Barta's bound for the XXZ model on a 20-site fragment of the simple cubic lattice

For 20 spins 1/2, H = Σ (SᵢˣSⱼˣ + SᵢʸSⱼʸ + 2 SᵢᶻSⱼᶻ) over 34 bonds: 1–2, 1–5, 2–3, 2–6, 3–4, 3–9, 4–10, 5–6, 5–8, 5–11, 6–7, 6–9, 6–12, 7–10, 7–13, 8–9, 8–14, 9–10, 9–15, 10–16, 11–12, 11–14, 11–17, 12–13, 12–15, 12–18, 13–16, 14–15, 15–16, 15–19, 16–20, 17–18, 18–19, 19–20. Bound the lowest energy E with total Sᶻ = 0, and the step from E to the lowest energy with Sᶻ = 1.

Bounds are rounded outwards (lower ones down, upper ones up) unless marked “about”, and the stars' minima are rounded down. Errors and the step's range come from the printed bounds.

Rotating the sublattice {1,3,6,8,10,11,13,15,18,20} by π about z (Marshall) makes every exchange element −1/2, so E ≥ min Hψ/ψ for any ψ > 0 on the 184,756 configurations with 10 spins down. If a counts antiparallel bonds, ψ = 1 has Hψ/ψ = 17 − 1.5a. As a is at most 34 and averages 34×2×10×10/(20×19) = 340/19, −34 ≤ E ≤ −9.842.

Take ψ = tᵃ with t = 1.36. Exchanging an antiparallel bond's spins adds −½t^(the change in a) to the diagonal energy. The worst configuration at 13 of the 26 values of a:
a | configurations | down spins of the worst | Hψ/ψ
34 | 2 | {2,4,5,7,9,12,14,16,17,19} | −17 − ½(4t⁻³ + 8t⁻⁴ + 4t⁻⁵ + 10t⁻⁶ + 4t⁻⁷ + 4t⁻⁸) ≥ −20.588
30 | 28 | {2,4,5,7,8,9,12,16,17,19} | −13 − ½(t⁴ + 3t⁻² + 4t⁻³ + 8t⁻⁴ + 6t⁻⁵ + 7t⁻⁶ + t⁻⁸) ≥ −18.727
28 | 114 | {2,4,5,7,8,12,14,16,17,19} | −11 − ½(t⁶ + t⁻¹ + 4t⁻² + 6t⁻³ + 9t⁻⁴ + 2t⁻⁵ + 4t⁻⁶ + t⁻⁷) ≥ −18.710
26 | 532 | {2,4,5,6,7,12,14,16,17,19} | −9 − ½(t⁸ + 1 + 4t⁻¹ + 4t⁻² + 2t⁻³ + 10t⁻⁴ + 4t⁻⁵) ≥ −20.193
24 | 2420 | {2,3,6,7,9,12,14,16,17,19} | −7 − ½(t⁷ + 2t³ + 1 + 2t⁻¹ + 3t⁻² + 4t⁻³ + 6t⁻⁴ + t⁻⁵ + 3t⁻⁶ + t⁻⁷) ≥ −17.940
22 | 8234 | {2,4…9,16,17,19} | −5 − ½(t⁸ + t⁴ + t² + 4 + 2t⁻¹ + 4t⁻² + 6t⁻³ + 2t⁻⁴ + t⁻⁶) ≥ −18.868
20 | 19,064 | {2,4,5,6,7,9,10,14,17,19} | −3 − ½(t⁸ + t⁶ + t⁴ + 1 + 4t⁻¹ + 9t⁻² + 2t⁻³ + t⁻⁴) ≥ −18.674
18 | 27,494 | {1,3,8,9,10,13,15,16,17,19} | −1 − ½(t⁸ + t⁴ + 4t² + 2t + 6 + 4t⁻¹) ≥ −18.092
16 | 22,164 | {1,3,8,9,10,14,15,16,17,19} | 1 − ½(2t⁸ + 4t³ + 6 + 4t⁻¹) ≥ −20.205
14 | 9804 | {1,4,11…16,18,19} | 3 − ½(2t⁸ + 2t⁴ + 2t² + 4t + 4) ≥ −18.694
12 | 2354 | {2,4,5,6,7,11,12,13,17,18} | 5 − ½(2t⁸ + 2t⁵ + t⁴ + 2t³ + 3 + 2t⁻¹) ≥ −17.818
10 | 304 | {2…10,17} | 7 − ½(2t⁸ + t⁶ + 2t⁴ + t² + 2t + 2) ≥ −14.573
8 | 16 | {1,2,5,6,7,11,12,13,17,18} | 9 − ½(2t⁸ + 4t⁵ + 2t⁴) ≥ −15.430
The other values of a give at least −19.073, so E ≥ −20.588. Raising t worsens the row a = 16, and lowering it a = 34. Numerically, those values of a hold 0.0015% and 68% of the true state's weight.

For comparison, a star of d bonds with Sᶻ = m has its lowest level at −Δ/4 − ½√((d+1)²/4 + (Δ² − 1)m²) if |m| ≤ (d − 1)/2, where Δ = 2 is the zz coupling. Its polarized states, at Δd/4, lie higher. H is the sum of the stars of 2, 3, 4 and 5 bonds around {1,3,6,8,10,11,13,15,18,20}, with the minima −0.5 − ½√(1.5² + 3×0.5²), −0.5 − ½√(2² + 3×1²), −0.5 − ½√(2.5² + 3×1.5²) and −0.5 − ½√(3² + 3×2²), so E ≥ −2×1.367 − 4×1.823 − 2×2.303 − 2×2.792 = −20.216.

The eigenvector certifies −18.71409 ≤ E ≤ −18.71408. Barta's and Rayleigh's bounds, each optimized, with parameters counted after symmetry and errors relative to that upper end:
  tᵃ (1 parameter, 0.6 s): −20.537 (9.7%) and −17.919 (4.2%)
  a factor per bond (11 parameters, 1 s): −19.814 (5.9%) and −18.160 (3.0%)
  + pairs at distance 2 (26 parameters, 2 s): −19.116 (2.1%) and −18.338 (2.0%)
  + all pairs (50 parameters, 3 s): −18.953 (1.3%) and −18.494 (1.2%)
Rayleigh's best t is about 1.849, and at its unrounded value Barta's bound is about −182.5.

With 9 spins down, such functions give [−17.452, −16.473]. So by them alone the step lies between −17.452 + 18.494 = 1.042 and −16.473 + 18.953 = 2.48. That sector's eigenvector certifies [−16.78189, −16.78188], and the two eigenvectors narrow the difference to [1.93219, 1.93221].